The monomer–dimer gas on a two-dimensional net with coordination 2, 3, 5 and 6

The infinite net has sites A, B, C and D in each cell (r₁,r₂). The bonds are A–A(0,1), A–C, A–C(0,−1), A–D, A–D(0,−1), B–C, B–D(−1,0), C–C(0,1) and their translates, where a bare letter means cell 0. Dimers cover bonds, no two sharing a site, with activity z = 1/4. Bound the pressure p = lim (ln Z)/N per site.

Bounds are rounded outwards (lower ones down, upper ones up). Gaps and percentages come from the printed numbers.

By Heilmann–Lieb the matching polynomial's roots are real, with squares x ≤ 4(6 − 1) = 20. So p is the mean of g(x) = ½ ln(1 + (1/4)x), whose derivatives alternate in sign. By Godsil, ⟨xᵏ⟩ counts closed walks of length 2k on the tree of self-avoiding paths.

From A, the paths of 1, 2, … steps number 6, 22, 64, 184, 536, and the closed walks of 2, 4, … steps 6, 6² + 2×5 + 2×4 + 2×2 = 58, 6³ + 2×6×22 + 2×5² + 2×4² + 2×2² + 64 = 634, then 7342 and 87880.
From B, the paths of 1, 2, … steps number 2, 6, 28, 98, 286, and the closed walks of 2, 4, … steps 2, 2² + 4 + 2 = 10, 2³ + 2×2×6 + 4² + 2² + 28 = 80, then 802 and 8928.
From C, the paths of 1, 2, … steps number 5, 19, 62, 182, 520, and the closed walks of 2, 4, … steps 5, 5² + 2×5 + 1 + 2×4 = 44, 5³ + 2×5×19 + 2×5² + 1² + 2×4² + 62 = 460, then 5206 and 61514.
From D, the paths of 1, 2, … steps number 3, 11, 42, 132, 384, and the closed walks of 2, 4, … steps 3, 3² + 2×5 + 1 = 20, 3³ + 2×3×11 + 2×5² + 1² + 42 = 186, then 1998 and 22984.
With three rings of 3 bonds per cell, the mean first departs from that on the tree of all non-reversing paths at k = 3: 689/2 − 6×3/4 = 340.

For k = 0, 1, …, the moments mₖ = ⟨xᵏ⟩ begin 1, 4, 33, 340, 3837, 90653/2, 549990, 13583361/2. The means of (20 − x)xᵏ begin 16, 47, 320, 2963, 62827/2, 356540.

A Gauss, Radau or Lobatto rule replaces the spectrum by a few weighted nodes with the same moments up to order K, fixing none, one or both ends of x's range as nodes. The others are the roots of a polynomial that is orthogonal under the weight which vanishes at those ends. The rule integrates a Hermite interpolant of g, whose remainder has one sign, so rules with a node at 0 give lower bounds and the others upper bounds.
K = 1: Lobatto gives (4/5) g(0) + (1/5) g(20), so p ≥ 0.179.
   Gauss gives g(4), so p ≤ 0.347.
K = 2: Radau gives (17/33) g(0) + (16/33) g(33/4), so p ≥ 0.271.
   Radau gives (256/273) g(47/16) + (17/273) g(20) ≈ 0.258 + 0.056, so p ≤ 0.314.
K = 3: Lobatto gives 0.4548 g(0) + 0.5233 g(320/47) + 0.02185 g(20) ≈ 0 + 0.2601 + 0.0196, so p ≥ 0.279.
   Gauss, from the roots of 17x² − 208x + 271, gives 0.728434 g(1.48252) + 0.27157 g(10.753) ≈ 0.11483 + 0.17722, so p ≤ 0.293.
K = 4: Radau, from the roots of 271x² − 4128x + 11021, gives 0.3132 g(0) + 0.4912 g(3.452) + 0.1956 g(11.78) ≈ 0 + 0.1528 + 0.1342, so p ≥ 0.2870.
   Radau, from the roots of 2911x² − 32368x + 36861, gives 0.68997 g(1.2880) + 0.3038 g(9.831) + 0.006232 g(20) ≈ 0.09630 + 0.18845 + 0.00558, so p ≤ 0.2904.
K = 5: Lobatto, from the roots of 24574x² − 352183x + 848634, gives 0.2881 g(0) + 0.49216 g(3.0652) + 0.21802 g(11.266) + 0.001756 g(20) ≈ 0 + 0.13999 + 0.14600 + 0.00157, so p ≥ 0.28756.
   Gauss, from the roots of 6904x³ − 129189x² + 574712x − 382971, gives 0.548573 g(0.806168) + 0.29753 g(5.5843) + 0.153895 g(12.3218) ≈ 0.050361 + 0.129996 + 0.108204, so p ≤ 0.28857.
K = 6: Radau, from the roots of 255314x³ − 5636100x² + 34332010x − 49080537, gives 0.22284 g(0) + 0.45179 g(2.0629) + 0.19832 g(7.3724) + 0.127049 g(12.6399) ≈ 0 + 0.09395 + 0.10361 + 0.09055, so p ≥ 0.28811.
   Radau, from the roots of 3259482x³ − 57917740x² + 237146110x − 141877221, gives 0.51772 g(0.71962) + 0.311010 g(5.03418) + 0.170788 g(12.0152) + 0.0004855 g(20) ≈ 0.042824 + 0.126693 + 0.118462 + 0.000435, so p ≤ 0.28842.

Gaps are relative to the last row's midpoint, p ≈ 0.288, and some odd K are skipped.
K | p ≥ | p ≤ | gap/p
6 | 0.28811 | 0.28842 | 0.11%
7 | 0.288161 | 0.288254 | 0.032%
8 | 0.288209 | 0.288240 | 0.011%
10 | 0.2882190 | 0.2882220 | 0.0010%
12 | 0.28821995 | 0.28822028 | 0.00011%
13 | 0.28822000 | 0.28822011 | 3.8×10⁻⁵%
These rules and 13 exact moments took 0.7 s. The Mayer series begins 1/2 − 33/64 + 85/96 − 3837/2048 ≈ −1.004, with growing terms. Over a range of z, K = 8 gives:
z | p ≥ | p ≤
1/16 | 0.101958 | 0.101959
1/8 | 0.176803 | 0.176805
1/4 | 0.288209 | 0.288240
1/2 | 0.44042 | 0.44083
1 | 0.6326 | 0.6354
5/2 | 0.937 | 0.954

The covered share of the sites is ρ = ⟨zx/(1 + zx)⟩. Its derivatives in x alternate too, and the rules without the top node are Padé approximants. These are the first few.
ρ ≤ 4z/(1 + 4z) = 0.5000
ρ ≥ 16z/(4 + 33z) ≥ 0.3265
ρ ≤ (68z + 271z²)/(17 + 208z + 271z²) ≤ 0.3950
ρ ≥ (1084z + 7569z²)/(271 + 4128z + 11021z²) ≥ 0.3735
ρ ≤ (27616z + 288924z² + 382971z³)/(6904 + 129189z + 574712z² + 382971z³) ≤ 0.3816
K = 13 gives 0.3795142 ≤ ρ ≤ 0.3795157. The Bethe approximation, which ignores rings, gives p ≈ 0.28868, and that lies 0.16% of p above the upper bound.